CH₃ torsion in 1-bromo-1,1-dichloroethane: the A–E splitting

The CH₃ group of 1-bromo-1,1-dichloroethane (SMILES CC(Cl)(Cl)Br) turns about its C–C bond. In cm⁻¹, on 2π-periodic functions,

H = −5.23 d²/dφ² + V, V = 2023(1 − cos 3φ)/2 + 18(1 − cos 6φ)/2.

V was fitted to MP2/def2-TZVP energies along a relaxed scan, and F = 5.23 comes from the reduced moment of inertia; the rounded numbers define H.

H mixes the waves exp(imφ) only within a class of m modulo 3. Let E_A and E_E be the lowest levels for m ≡ 0 and m ≡ 1, and bound δ = E_E − E_A. All claims are about this model, not about experiment.

Bounds, including derived ones, are rounded outwards (lower ones down, upper ones up). Widths, ratios and the difference of two Ritz values come from the printed numbers.

With c = cos 3φ, V = 1029.5 − 1011.5c − 18c² ≥ 0. The positive function exp(bc) has local energy Hψ/ψ = V + 47.07(bc − b²(1 − c²)). At b = 3.2 that is 547.5032 − 860.876c + 463.9968c², least at c = 0.928, so by Barta's inequality both levels are at least 148.19.

In plane waves the diagonal is 5.23m² + 1020.5, and m is coupled to m ± 3 by −505.75 and to m ± 6 by −4.5. For E_E keep the 7 waves m = −8, −5, −2, 1, 4, 7, 10, whose diagonal entries are 1355.22, 1151.25, 1041.42, 1025.73, 1104.18, 1276.77, 1543.5. The lowest eigenvector of this block is about (0.150, 0.349, 0.529, 0.567, 0.435, 0.240, 0.089), and gives E_E ≤ 160.7.

Since V ≥ 0 and E_E ≤ 160.7, on the omitted waves H − E_E is at least the diagonal matrix 5.23m² − 160.7, which is 472.13 at m = −11, 723.17 at m = 13, 864.38 at m = −14 and 1178.18 at m = 16, and larger beyond. Eliminating them (a Schur complement) therefore takes at most Σₘ H_am H_mb/(5.23m² − 160.7) from the block, as a matrix in a and b. The corners lose 505.75²/472.13 + 4.5²/864.38 = 541.79 at m = −8 and 505.75²/723.17 + 4.5²/1178.18 = 353.71 at m = 10; the off-diagonal entries beside them lose 4.82 and 3.15, and the diagonal loses 0.0429 at m = −5 and 0.0280 at m = 7. With 130.3 subtracted from its diagonal, the lowered block has the positive pivots 683.1, 639.3, 505.7, 382.4, 292.8, 252.1, 0.021. So E_E ≥ 130.3.

Keeping more waves of least |m| in each class gives (fewer than 3 do not bound δ, and are left out):

waves | E_A | E_E | δ | width/final δ | time
3 | ≤ 326.3 | ≤ 330.9 | no bound | – | 3 ms
5 | [−205, 191] | [−818, 194] | [−1009, 399] | 1.1×10¹¹ | 20 ms
7 | [140.0, 159.6] | [130.3, 160.7] | [−30, 21] | 3.8×10⁹ | 30 ms
9 | [153.0, 154.3] | [152.7, 154.5] | [−1.6, 1.5] | 2.3×10⁸ | 50 ms
11 | [153.696, 153.753] | [153.679, 153.772] | [−0.08, 0.08] | 1.2×10⁷ | 70 ms
13 | [153.7182, 153.7201] | [153.7176, 153.7210] | [−0.0025, 0.0028] | 400000 | 90 ms
15 | [153.718795, 153.718837] | [153.718783, 153.718865] | [−6×10⁻⁵, 7×10⁻⁵] | 9800 | 100 ms
17 | [153.71880550, 153.71880615] | [153.7188053, 153.7188068] | [−0.9×10⁻⁶, 1.3×10⁻⁶] | 170 | 200 ms
19 | [153.7188056363, 153.7188056436] | [153.718805647, 153.718805666] | [0.3×10⁻⁸, 3.0×10⁻⁸] | 2.0 | 200 ms
21 | [153.718805637654, 153.718805637714] | [153.71880565094, 153.71880565111] | [1.322×10⁻⁸, 1.346×10⁻⁸] | 0.018 | 200 ms
23 | [153.71880563766364, 153.71880563766401] | [153.7188056509731, 153.7188056509742] | [1.33090×10⁻⁸, 1.33106×10⁻⁸] | 0.00012 | 300 ms
25 | [153.71880563766369, 153.71880563766370] | [153.71880565097324, 153.71880565097325] | [1.330954×10⁻⁸, 1.330956×10⁻⁸] | 1.5×10⁻⁶ | 300 ms

With 3 waves the omitted floor, 188.28 at |m| = 6, is not above the rounded upper bound 326.3, so E_A has no Schur bound. Barta's bound misses E_A by 5.5, or 4.1×10⁸ times δ, and the Schur bound overtakes it with 9 waves. The two levels' brackets separate with 19 waves. The difference of two Ritz values is no bound: with 17 waves it is 6.5×10⁻⁷. For 1-bromo-1,1-dichloroethane the splitting is 399.00 to 399.02 Hz, 2.54×10⁻⁹ of the free rotor's value 5.23 cm⁻¹.

Changing one thing at a time:

change | waves | E_A | δ | lower end/1.330954×10⁻⁸
CD₃ (F = 2.64) | 33 | [109.89, 109.90] | [2.435×10⁻¹³, 2.436×10⁻¹³] | 1.83×10⁻⁵
cos 6φ term dropped | 23 | [151.28, 151.29] | [1.49317×10⁻⁸, 1.49323×10⁻⁸] | 1.12
coefficient 2023 lowered to 1700 | 23 | [141.05, 141.06] | [1.027×10⁻⁷, 1.028×10⁻⁷] | 7.72
coefficient 2023 raised to 2300 | 25 | [163.81, 163.82] | [2.596×10⁻⁹, 2.597×10⁻⁹] | 0.195

Without the term in cos 6φ H is Mathieu's operator with q = 2023/47.07 ≈ 42.9785. The deep-well formula 282.42·√(2/π)·q^(3/4)·exp(−4√q) gives 1.546×10⁻⁸, which is 1.04 times the certified 1.49317×10⁻⁸.

Gaps and ratios use the printed bounds unless stated. Intermediate decimals and uncertified values are each rounded from full precision. The final splitting is the row with 25 waves.